The one-dimensional soft-Coulomb model of [Li–H–H]⁺

Four electrons on a continuous line repel by w(r) = 1/√(r² + 1), in atomic units. Fixed nuclei of charges 3, 1 and 1 at x = −2.25, 0.75 and 2.25 attract each with v(x) = −3/√((x + 2.25)² + 1) − 1/√((x − 0.75)² + 1) − 1/√((x − 2.25)² + 1). E is the lowest singlet, and E′ the lowest triplet. Nuclear repulsion is not included.

Bounds, including those on v, orbital energies and Onsager's cost, are rounded outwards (lower ones down, upper ones up). Gaps and the percentage recovered come from the printed numbers.

Cutting the line at ±13 with Neumann conditions can only lower E, and v ≥ −0.416 outside. With one, two, three or four electrons out there, their repulsion dropped and the rest bounded as below, the energy is at least −6.605 − 0.416 = −7.021, −5.073 − 2 × 0.416 = −5.905, −2.907 − 3 × 0.416 = −4.155 or −4 × 0.416 = −1.664. So a lower bound for |x| < 13 holds on the whole line, up to −7.021.

At the nuclei, v(−2.25) = −3 − 1/√10 − 1/√21.25 = −3.533, v(0.75) = −3/√10 − 1 − 1/√3.25 = −2.503 and v(2.25) = −3/√21.25 − 1/√3.25 − 1 = −2.205. Inside the cuts, orbitals 1 to 6 have energies of at least −2.907, −2.253, −1.873, −1.470, −1.116, −0.856. Dropping w gives E ≥ −2 × 2.907 − 2 × 2.253 = −10.320.

Onsager: w is positive definite, so the four electrons with countercharges 1.8, 1 and 0.6 at −2.25, 0.75 and 2.25 have energy ≥ 0, self-terms included. In place of their repulsion, v becomes −1.2/√((x + 2.25)² + 1) − 0.4/√((x − 2.25)² + 1), at a cost of ½(4 + 1.8² + 1² + 0.6²)w(0) + 0.6w(1.5) + 1.8w(3) + 1.08w(4.5) ≤ 5.437. The new levels inside the cuts give E ≥ −2 × 0.921 − 2 × 0.531 − 5.437 = −8.341, recovering 71% of w's effect (about 2.80).

A preliminary trial state gives E ≤ −7.51. Bazley's inequality w ≥ P[P(w + c)⁻¹P]⁻¹P − c holds for any projection P and shift c > 0. If P keeps the orbital products with energy under the cutoff −7.51 + 6c, all others stay at or above −7.51, and a finite matrix gives the bound. Projected singly, the pairs in the orbitals (1,1,2,2), even or odd under exchange, would trade means for harmonic means:
pair | number | ⟨w⟩ | 1/⟨1/(w + 0.02)⟩ − 0.02
(1,1) even | 1 | 0.775 | 0.714
(1,2) odd | 3 | 0.443 − 0.049 ≈ 0.394 | 0.345
(1,2) even | 1 | 0.443 + 0.049 ≈ 0.492 | 0.392
(2,2) even | 1 | 0.621 | 0.490
First order is about −10.320 + 0.775 + 3 × 0.394 + 0.492 + 0.621 ≈ −7.250. The cutoff −7.39 keeps 81 singlets and gives −7.534. The best trial state's main configurations in the first eight orbitals have these uncertified weights.
orbitals | energy | in that matrix's lowest state | in the best trial state
(1,1,2,2) | −2 × 2.907 − 2 × 2.253 = −10.320 | 0.6760 | 0.6727
(1,1,2,3) | −2 × 2.907 − 2.253 − 1.873 = −9.940 | 0.1804 | 0.1797
(1,1,2,4) | −2 × 2.907 − 2.253 − 1.470 = −9.537 | 0.0915 | 0.0922
(1,2,2,3) | −2.907 − 2 × 2.253 − 1.873 = −9.286 | 0.0279 | 0.0271
(1,1,2,5) | −2 × 2.907 − 2.253 − 1.116 = −9.183 | 0.0063 | 0.0061
(1,2,2,4) | −2.907 − 2 × 2.253 − 1.470 = −8.883 | 0.0031 | 0.0038
(1,1,2,6) | −2 × 2.907 − 2.253 − 0.856 = −8.923 | 0.0028 | 0.0030
all others | – | 0.0120 | 0.0154

Rayleigh–Ritz with walls at ±13 gives upper bounds, and gaps are relative to w's effect, 2.80.
c | cutoff | Neumann states | lower | upper | gap | time
0.02 | −7.39 | 81 | −7.534 | −7.512 | 0.79% | 60 ms
0.15 | −6.61 | 202 | −7.5235 | −7.5143 | 0.33% | 0.10 s
0.3 | −5.71 | 495 | −7.5194 | −7.5150 | 0.16% | 0.21 s
0.5 | −4.51 | 1357 | −7.5172 | −7.5154 | 0.064% | 1.0 s
So −7.5172 ≤ E ≤ −7.5154. The trial state has ⟨Σw⟩ ≈ 2.59 and largest natural occupations 1.992, 1.953, 0.044, 0.008, with 2.06, 1.08 and 0.86 electrons nearest to x = −2.25, 0.75 and 2.25.

The same method encloses the other state.
state | bound without w (inside the cuts) | main orbitals and weight | lower | upper | minus E
lowest triplet | −9.940 | (1,1,2,3), 69% | −7.2611 | −7.2563 | [0.2543, 0.2609]

Moving the three nuclei gives:
spacings | nuclear repulsion | that plus E | E′ − E
2, 0.5 | w(0.5) + 3w(2) + 3w(2.5) = 3.3502 | [−5.0991, −5.0939] | [0.4080, 0.4185]
2.5, 1 | w(1) + 3w(2.5) + 3w(3.5) = 2.6454 | [−5.3006, −5.2961] | [0.3460, 0.3555]
3, 1.5 | w(1.5) + 3w(3) + 3w(4.5) = 2.15417 | [−5.3631, −5.3612] | [0.2543, 0.2609]
3.5, 2 | w(2) + 3w(3.5) + 3w(5.5) = 1.8080 | [−5.3615, −5.3573] | [0.1679, 0.1798]
4.5, 3 | w(3) + 3w(4.5) + 3w(7.5) = 1.3635 | [−5.3048, −5.2975] | [0.0580, 0.0732]
So along this path the total has a local minimum between (2.5, 1) and (4.5, 3).